Width of the second band of the optical superlattice −cos 2x − cos 6x − cos 8x

An atom on the infinite line has H = −d²/dx² + V with V = −cos 2x − cos 6x − cos 8x, of period π, in recoil units. Bound the width of band 2, counting the lowest as 1.

Bounds are rounded outwards (lower ones down, upper ones up). Percentages, and bounds on the width for this V, come from the printed numbers.

V is even, so by Floquet theory gap n lies between the levels aₙ and bₙ that grow out of cos nx and sin nx. Band 2 runs from max(a₁, b₁) to min(a₂, b₂), and bounding all four as below shows that these are b₁ and b₂. Adding the amplitudes gives V ≥ v = −3.

b₁ is the lowest level among sin x, sin 3x, sin 5x, …, where
V sin x = 0.5 sin x − 0.5 sin 3x + 0.5 sin 5x − 0.5 sin 9x
V sin 3x = −0.5 sin x + 0.5 sin 3x − 0.5 sin 9x − 0.5 sin 11x
V sin 5x = 0.5 sin x − 0.5 sin 7x − 0.5 sin 11x − 0.5 sin 13x
Twice the mean of f(H − E)g, for f and g up to sin 5x, is the matrix

  [1.5 − E, −0.5, 0.5]
  [−0.5, 9.5 − E, 0]
  [0.5, 0, 25 − E]

At E = 1.459 its pivots in Gaussian elimination (exact in sign) are 0.0410, 1.94 and −1.69. As one is negative, min–max gives b₁ < 1.459. On the omitted waves H − E ≥ q² + v − E, where q ≥ 7 is the wave number. So the Schur complement is at least the matrix minus Σ uuᵀ/(q² + v − E), with u each wave's column of couplings. For the lower bound take E = 1.454:

omitted | u | denominator
sin 7x | (0, 0, −0.5) | 49 − 3 − 1.454 = 44.546
sin 9x | (−0.5, −0.5, 0) | 81 − 3 − 1.454 = 76.546
sin 11x | (0, −0.5, −0.5) | 121 − 3 − 1.454 = 116.546
sin 13x | (0, 0, −0.5) | 169 − 3 − 1.454 = 164.546

The entries that change are
(1, 1): 0.046 − 0.25/76.546 ≈ 0.042734
(1, 2): −0.5 − 0.25/76.546 ≈ −0.503266
(2, 2): 8.046 − 0.25/76.546 − 0.25/116.546 ≈ 8.040589
(2, 3): 0 − 0.25/116.546 ≈ −0.002145
(3, 3): 23.546 − 0.25/44.546 − 0.25/116.546 − 0.25/164.546 ≈ 23.536723

The pivots become 0.0427, 2.11 and 1.30. As none is negative, b₁ ≥ 1.454.

b₂ is the lowest level among sin 2x, sin 4x, sin 6x, …, where
V sin 2x = 0.5 sin 6x − 0.5 sin 8x − 0.5 sin 10x
V sin 4x = 0.5 sin 4x − 0.5 sin 6x − 0.5 sin 10x − 0.5 sin 12x
V sin 6x = 0.5 sin 2x − 0.5 sin 4x − 0.5 sin 8x − 0.5 sin 12x − 0.5 sin 14x
Up to sin 6x the matrix is

  [4 − E, 0, 0.5]
  [0, 16.5 − E, −0.5]
  [0.5, −0.5, 36 − E]

At E = 3.993 its pivots are 0.00700, 12.5 and −3.73. As one is negative, b₂ < 3.993. For the lower bound take E = 3.985:

omitted | u | denominator
sin 8x | (−0.5, 0, −0.5) | 64 − 3 − 3.985 = 57.015
sin 10x | (−0.5, −0.5, 0) | 100 − 3 − 3.985 = 93.015
sin 12x | (0, −0.5, −0.5) | 144 − 3 − 3.985 = 137.015
sin 14x | (0, 0, −0.5) | 196 − 3 − 3.985 = 189.015

The entries that change are
(1, 1): 0.015 − 0.25/57.015 − 0.25/93.015 ≈ 0.007927
(1, 2): 0 − 0.25/93.015 ≈ −0.002688
(1, 3): 0.5 − 0.25/57.015 ≈ 0.495615
(2, 2): 12.515 − 0.25/93.015 − 0.25/137.015 ≈ 12.510488
(2, 3): −0.5 − 0.25/137.015 ≈ −0.501825
(3, 3): 32.015 − 0.25/57.015 − 0.25/137.015 − 0.25/189.015 ≈ 32.007468

The pivots become 0.00793, 12.5 and 1.01. As none is negative, b₂ ≥ 3.985.

So 2.526 ≤ b₂ − b₁ ≤ 2.539. With other numbers of waves in each sector:

waves | b₁ | b₂ | uncertainty/width | time
1 | [1.429, 1.501] | [3.984, 4.001] | 3.5% | 3 ms
2 | [1.453, 1.469] | [3.984, 4.001] | 1.3% | 2 ms
3 | [1.4546, 1.4583] | [3.9852, 3.9922] | 0.42% | 2 ms
4 | [1.4546, 1.4583] | [3.9854, 3.9882] | 0.26% | 2 ms
5 | [1.4547540, 1.4547598] | [3.98550459, 3.98550509] | 0.00025% | 2 ms

The width therefore lies in [2.53074479, 2.53075109], about 84% of the free value 4 − 1.

A band's Wannier function is centred on x = 0 if its two edges have the same parity, and on π/2 otherwise (Kohn, Zak). Certified with up to 24 waves, and rounded outwards:

band | bottom | top | centre
1 | a₀ ≥ −0.151 | a₁ ≤ 0.432 | 0
2 | b₁ ≥ 1.454 | b₂ ≤ 3.986 | 0
3 | a₂ ≥ 4.026 | a₃ ≤ 8.470 | 0
4 | b₃ ≥ 9.525 | a₄ ≤ 15.572 | π/2

Changing one amplitude:

amplitude of cos 8x | width of band 2
1 | [2.54, 2.55]
0 | [2.54, 2.55]
−0.5 | [2.53, 2.54]
−1 | [2.53, 2.54]
−2 | [2.51, 2.52]
−3 | [2.49, 2.50]